Densest packings on the pyrochlore lattice that avoid given separations

The infinite pyrochlore lattice has sites (0,0,0), (1,1,0), (1,0,1), (0,1,1), repeated with periods (2,2,0), (2,0,2) and (0,2,2), with metric R² = x² + y² + z². Each site has an occupation n = 0 or 1. Pairs fall into symmetry classes, and no two particles may form a pair of an excluded class.

class | R² | example | pairs per site
1 | 2 | (0,0,0) to (1,1,0) | 3
3′ | 8 | (0,0,0) to (2,2,0), a site at its midpoint | 3
4 | 10 | (0,0,0) to (−3,1,0) | 6
5 | 14 | (0,0,0) to (3,2,1) | 12
6 | 16 | (0,0,0) to (4,0,0) | 3

Bound the greatest density θ of this hard-core gas, over all configurations, when the excluded classes are {1, 3′, 4}, {1, 3′, 4, 5} or {1, 3′, 4, 5, 6}.

An inequality that holds in every state of a small cluster can be averaged over all the cluster's symmetry images. That makes it a linear constraint on θ = ⟨n⟩ in any configuration, periodic or not. Below, a, b, c, … are the values on a cluster's sites, in order, and brackets give the classes of their pairs.

Excluding {1, 3′, 4}.
On the pair a (0,0,0), b (1,1,0) [excluded], ⟨(1−a)(1−b)⟩ = 1 − 2θ ≥ 0. Hence θ ≤ 1/2.
On the equilateral triangle a (0,0,0), b (1,1,0), c (1,0,1) [all pairs excluded], only one particle fits, so 1 − 3θ ≥ 0. Hence θ ≤ 1/3.
On the regular tetrahedron a (0,0,0), b (1,1,0), c (1,0,1), d (0,1,1) [all pairs excluded], only one particle fits, so 1 − 4θ ≥ 0. Hence θ ≤ 1/4.
With particles only at (0,0,0), (3,2,1), (1,3,2), (2,1,3), with periods (4,0,0), (0,4,0), (0,0,4) (16-site cell, space group P4₃32), θ = 1/4 is attained.

Excluding {1, 3′, 4, 5}.
On a (0,−1,−1), b (3,0,−1), c (1,2,−1), d (3,−1,0), e (0,0,0), f (2,2,0), g (0,1,1), k (3,2,1), l (1,−1,2), m (2,0,2), o (3,1,2), add these lines, whose means follow the arrows:
  −(c + l) − 2(a + b + d + e + g) → −12θ
  ce + cg + el + gl − 2(fo + km) → 0, in a further class 2, with R² = 6
Over 31 allowed states the least sum is −2, so 1 − 6θ ≥ 0. Hence θ ≤ 1/6.
With particles only where x − z ≡ 1 mod 6 (12-site cell, space group Imma), θ = 1/6 is attained.

Excluding {1, 3′, 4, 5, 6}.
On a cluster of 25 sites, optimized weights (not listed), checked on all 513 allowed states, give 7 − 45θ ≥ 0. Hence θ ≤ 7/45.
With particles only where x + y − z ≡ 2 mod 8 (8-site cell, space group R-3m), θ = 1/8, which is 11/360 short.

excluded classes | sites in the largest cluster that the bound uses | upper bound | packing's density | gap relative to that density
{1, 3′, 4} | 4 | 1/4 | 1/4 | 0
{1, 3′, 4, 5} | 11 | 1/6 | 1/6 | 0
{1, 3′, 4, 5, 6} | 25 | 7/45 | 1/8 | 24%